Cutting a C₂₀H₁₆ hydrocarbon with three hexagons into fragments: lower bounds in the extended Hubbard model

The molecule is C₂₀H₁₆, with the SMILES C=C(C=Cc1ccccc1)c1ccc2ccccc2c1. Its 20 carbons, numbered in that order, have one π orbital each, and the 22 bonds are 1–2–…–10, 11–12–…–20, 2–11, 5–10, 11–20 and 14–19. The Hamiltonian is H = −t Σ hᵢⱼ + U Σ nᵢ↑nᵢ↓ + V Σ (nᵢ − 1)(nⱼ − 1), where hᵢⱼ = Σσ (c†ᵢσ cⱼσ + h.c.) hops along a bond. Here t = 1, U = 3 and V = 1 on the bonds, so energies are in units of t.

We bound E₀, the lowest energy of this finite lattice model with 20 π electrons, using interacting pieces of at most six atoms.

Bounds are rounded outwards (lower ones down, upper ones up, after a tiny safety margin that can shift even round values). Gaps and percentages come from the printed numbers.

From above, the best determinant found, which breaks spin symmetry with |n↑ − n↓| up to 0.60, gives −16.385 and a matrix-product state of bond dimension 300 gives E₀ ≤ −18.055, with a hopping energy of −25.4. For a lower bound, put xᵢ = nᵢ − 1 and qᵢ = xᵢ²/2. Since Σxᵢ = 0, the on-site terms equal 3Σqᵢ. If H is cut into pieces, E₀ is at least the sum of their lowest eigenvalues, each taken over all electron numbers N and spins S (Anderson's bound).

Start with the bonds. Each term is shared equally among those of the 22 pieces that contain it. Like pieces share a row.

piece | how many | N, S | energy ≥
−h₁₂ + 3q₁ + q₂ + x₁x₂ | 1 | 2, 0 | −1.562
−h₂₃ + q₂ + (3/2)q₃ + x₂x₃ | 10 | 2, 0 | −1.879
−h₂,₁₁ + q₂ + q₁₁ + x₂x₁₁ | 2 | 2, 0 | −2.001
−h₃₄ + (3/2)(q₃ + q₄) + x₃x₄ | 9 | 2, 0 | −1.766

So E₀ ≥ −1.562 − 10×1.879 − 2×2.001 − 9×1.766 = −40.248. The pieces' ground states disagree: ⟨q₂⟩ is 0.189 in {1, 2} but 0.250 in {2, 11} (the symmetry-averaged trial state has 0.183). Moving a little of a term to the piece where it contributes the higher energy raises the sum.

The next table tunes the shares, then adds a free-electron piece that spans the whole graph (its minimum is −Σ|one-electron levels|), and then lets overlapping pieces trade terms Sᵢ·Sⱼ, xᵢxⱼ and longer hops that cancel in the sum. A piece that lies inside a larger one is dropped. A linking piece is a bond that those rings miss, with its neighbours if that makes at most six.

pieces | how many | atoms in each | equal | tuned | free piece | trades | gap/hopping energy | seconds
bonds | 22 | 2 | −40.25 | −40.19 | −25.80 | −25.80 | 30% | 3.8
stars (an atom and its neighbours) | 19 | 3–4 | −23.44 | −20.80 | −20.72 | −20.64 | 10% | 5.9
connected triples | 29 | 3 | −25.72 | −23.34 | −21.76 | −21.65 | 14% | 8.2
hexagons with linking pieces | 7 | 4–6 | −21.64 | −20.33 | −19.83 | −19.40 | 5.3% | 21
connected sets of four | 42 | 4 | −25.87 | −20.51 | −20.45 | −19.51 | 5.7% | 40
bonds with all their neighbours | 21 | 4–6 | −23.50 | −20.24 | −20.19 | −19.06 | 4.0% | 40

For the bonds with all their neighbours, the three steps remove 60%, 1% and 21% of the equal shares' gap.

Here is a whole certificate on the hexagons with linking pieces, with the shares from the column “free piece” rounded. One piece is left with no terms. A piece's slack is its mean in the trial state less its bound.

piece | copies | N, S | energy ≥ | slack
−0.5(h₁₂ + h₃₄) − 0.6h₂₃ − 0.3h₂,₁₁ + 1.6q₁ + 1.8q₂ + 2.5q₃ + 0.3q₄ − 0.1q₁₁ + 0.6x₁x₂ + 0.9x₂x₃ + 0.3x₂x₁₁ + 0.4x₃x₄ | 1 | 5, 1/2 | −1.650 | 0.121
−0.5(h₁₂ + h₂,₁₁) − 0.3(h₂₃ + h₁₁,₁₂ + h₁₁,₂₀) + 1.4q₁ + 1.2q₂ − 0.1q₃ + 2.7q₁₁ + 0.2q₁₂ + 0.3q₂₀ + 0.4x₁x₂ + 0.1x₂x₃ + 0.7x₂x₁₁ + 0.6(x₁₁x₁₂ + x₁₁x₂₀) | 1 | 6, 0 | −1.502 | 0.136
−0.4h₃₄ − 0.9h₄₅ − 0.6(h₅₆ + h₅,₁₀) + 0.6q₃ + 2.7q₄ + 3.3q₅ + 0.2(q₆ + q₁₀) + 0.6x₃x₄ + x₄x₅ + 0.7(x₅x₆ + x₅x₁₀) | 1 | 4, 0 or 6, 0 | −2.148 | 0.285
−0.3(h₅₆ + h₅,₁₀) − (h₆₇ + h₇₈ + h₈₉ + h₉,₁₀) − 0.3q₅ + 2.8(q₆ + q₁₀) + 3(q₇ + q₈ + q₉) + 0.3(x₅x₆ + x₅x₁₀) + x₆x₇ + x₇x₈ + x₈x₉ + x₉x₁₀ | 1 | 6, 0 | −4.074 | 0.128
−0.5(h₁₁,₁₂ + h₁₁,₂₀ + h₁₃,₁₄) − 0.8h₁₂,₁₃ − 0.2h₁₄,₁₉ − 0.3h₁₉,₂₀ + 0.4q₁₁ + 2.8q₁₂ + 3q₁₃ + 1.6q₁₄ + 1.4q₁₉ + 2.7q₂₀ + 0.4(x₁₁x₁₂ + x₁₁x₂₀) + x₁₂x₁₃ + x₁₃x₁₄ + x₁₉x₂₀ + 0.5x₁₄x₁₉ | 1 | 6, 0 | −2.207 | 0.404
−0.4(h₁₄,₁₅ + h₁₈,₁₉) − 0.1h₁₄,₁₉ − 0.9h₁₅,₁₆ − (h₁₆,₁₇ + h₁₇,₁₈) + 1.4q₁₄ + 3(q₁₅ + q₁₆ + q₁₇ + q₁₈) + 1.6q₁₉ + x₁₄x₁₅ + x₁₅x₁₆ + x₁₆x₁₇ + x₁₇x₁₈ + x₁₈x₁₉ + 0.5x₁₄x₁₉ | 1 | 6, 0 | −3.092 | 0.291
−0.1(h₂₃ + h₃₄ + h₄₅ + h₅₆ + h₅,₁₀ + h₁₅,₁₆) − 0.2(h₂,₁₁ + h₁₁,₁₂ + h₁₁,₂₀ + h₁₂,₁₃) − 0.5h₁₃,₁₄ − 0.6(h₁₄,₁₅ + h₁₈,₁₉) − 0.7(h₁₄,₁₉ + h₁₉,₂₀) | 1 | free | −5.242 | 0.495

So E₀ ≥ −1.650 − 1.502 − 2.148 − 4.074 − 2.207 − 3.092 − 5.242 = −19.915. The slacks add up to 1.860, which is this certificate's gap, and 27% of that lies in the free piece. The best entry in the table of all the cuts gives −19.06 ≤ E₀ ≤ −18.055.